SU(4) electrons at fillings 1/2, 9/10 and 5/3 of the n = 1 Landau level, in an inversion layer

Electrons with four degenerate flavours on the infinite plane are confined to the n = 1 Landau level, with ν particles per flux quantum. Lengths are in magnetic lengths ℓ, and energies in e²/ℓ. The Coulomb law is averaged over a frozen Fang–Howard profile of density ∝ z² exp(−z/0.8). The pair potential v(r) has the transform v̂(k) = (2π/k)(8 + 7.2k + 1.92k²)/(8(1 + 0.8k)³). The level's form factor is F = 1 − (1/2)x, with x = k². We bound ε, the least interaction energy per particle less the uniform mean field, over all flavour states, in this projected model.

Bounds are rounded outwards: lower ones and their terms down, and upper ones (the trial states' energies) up. Gaps and percentages come from the printed numbers.

The guiding centres Rⱼ have a structure factor s = ⟨|Σⱼ exp(ik·Rⱼ)|²⟩/N ≥ 0, averaged over angles and without the mean density's peak. Write x = k² and [f] = ∫s f exp(−x/2) dx. A particle has on average aₘ = 2ν − 2(−1)ᵐ + [Lₘ] ≥ 0 partners of relative angular momentum m, with Laguerre's Lₘ(x). Swapping a pair's flavours gives −(−1)ᵐ, so the SU(4) generators' structure factor, also nonnegative, has moments [Lₘ]′ = 15/2 − (5/4)aₘ for even m and −15/2 + (3/4)aₘ for odd m. With U = (1 − (1/2)x)² v̂/(4π), ε = ε₀ + [U]/2, where ε₀ = −½∫U exp(−x/2) dx = −0.24003, rounded down. Since s ≥ 0, any W ≤ U has [W] ≤ [U], and any Y ≥ 0 has [Y] ≥ 0. A certificate is a W whose moment the constraints bound from below. Interval arithmetic proves each inequality for all x > 0.

ν = 1/2.
W = 0.0163375L₀ + 0.0155L₂ + 0.00302L₃ = 0.0348575 − 0.04006x + 0.02456x²/2 − 0.00302x³/6 ≤ U
Y = 0.00001L₀ ≥ 0

x | 0.5 | 1 | 2.1 | 4 | 7 | 9.9 | 15
U | 0.1820 | 0.0459 | 0.0002 | 0.0535 | 0.1975 | 0.3538 | 0.6407
W | 0.0178 | 0.0066 | 0.0002 | 0.0389 | 0.1835 | 0.3534 | 0.4982
Y | 0.00001 | 0.00001 | 0.00001 | 0.00001 | 0.00001 | 0.00001 | 0.00001

So [W] − [Y]′ = 0.05756 − 0.069715ν + 0.01635a₀ + 0.0155a₂ + 0.00302a₃, and ε ≥ −0.24003 + 0.01135 = −0.22868.

ν = 9/10.
W = 0.0077L₀ + 0.0078L₂ + 0.0001L₅ = 0.0156 − 0.0161x + 0.0088x²/2 − 0.001x³/6 + 0.0005x⁴/24 − 0.0001x⁵/120 ≤ U

x | 0.5 | 1 | 2 | 2.2 | 4 | 8.8 | 16.7
U | 0.1820 | 0.0459 | 0 | 0.0009 | 0.0535 | 0.2935 | 0.7378
W | 0.0086 | 0.0038 | −0.00003 | 0.0001 | 0.0154 | 0.1820 | 0.7356

So [W] = 0.0308 − 0.0312ν + 0.0077a₀ + 0.0078a₂ + 0.0001a₅, and ε ≥ −0.24003 + 0.00136 = −0.23867.

ν = 5/3. No short certificate was found that gains much.

Upper bounds come from Hartree–Fock states with full flavours and one partly filled. Uniform occupation f of a flavour gives its particles fε₀.

State | ν = 1/2 | ν = 9/10 | ν = 5/3
uniform occupation | −0.1200 | −0.2160 | −0.2080
stripes | −0.2068 (period 5.2) | −0.2293 (period 7.2) | −0.2306 (period 5.2)
triangular Wigner crystal | −0.2069 | −0.2323 (of holes) | −0.2325 (of holes)
triangular crystal of 2-particle bubbles | −0.2104 | −0.2251 (of holes) | −0.2320 (of holes)
triangular crystal of 3-particle bubbles | −0.2080 | – | −0.2287 (of holes)

Optimized lower bounds follow, first from the pair constraints up to a given m, and last with one group of them left out.

Constraints | ν = 1/2 | ν = 9/10 | ν = 5/3 | Time
s ≥ 0 alone | −0.2401 | −0.2401 | −0.2401 | –
m ≤ 1 | −0.2401 | −0.2401 | −0.2401 | 0.04 s
m ≤ 3 | −0.2287 | −0.2394 | −0.2401 | 0.06 s
m ≤ 5 | −0.2287 | −0.2387 | −0.2401 | 0.07 s
m ≤ 7 | −0.2287 | −0.2387 | −0.2401 | 0.1 s
m ≤ 11 | −0.2287 | −0.2387 | −0.2401 | 0.2 s
m ≤ 15 | −0.2286 | −0.2387 | −0.2401 | 0.2 s
m ≤ 19 | −0.2286 | −0.2387 | −0.2401 | 0.2 s
m ≤ 18 without aₘ ≥ 0 | −0.2401 | −0.2401 | −0.2401 | –
m ≤ 19 without the flavour channel | −0.2286 | −0.2387 | −0.2401 | –

With gaps relative to the best trial energy:
At ν = 1/2, −0.2286 ≤ ε ≤ −0.2104 (8.7%); at maximal polarization, the pair constraints of the one partly filled flavour give ε ≥ −0.2284.
At ν = 9/10, −0.23867 ≤ ε ≤ −0.2323 (2.7%); at maximal polarization, the pair constraints of the one partly filled flavour give ε ≥ −0.2330.
At ν = 5/3, −0.2401 ≤ ε ≤ −0.2325 (3.3%); at maximal polarization, the pair constraints of the one partly filled flavour give ε ≥ −0.2364.

The first amplitudes at the relaxations' optima are uncertified, and 0 means under 0.0005. They're left out for ν = 5/3.

m | 0 | 1 | 2 | 3 | 4 | 5 | 6 | 7
pseudopotential Vₘ | 0.402 | 0.329 | 0.306 | 0.261 | 0.231 | 0.210 | 0.193 | 0.180
ν = 1/2: aₘ with pair constraints | 0 | 1.40 | 0 | 0 | 0.18 | 5.50 | 0 | 1.09
in the best trial state | 0 | 1.45 | 0 | 1.64 | 0 | 2.28 | 0 | 2.47
ν = 9/10: aₘ with pair constraints | 0 | 3.54 | 0 | 2.24 | 3.18 | 0 | 1.21 | 5.82
in the best trial state | 0 | 3.56 | 0 | 3.56 | 0 | 3.56 | 0 | 3.56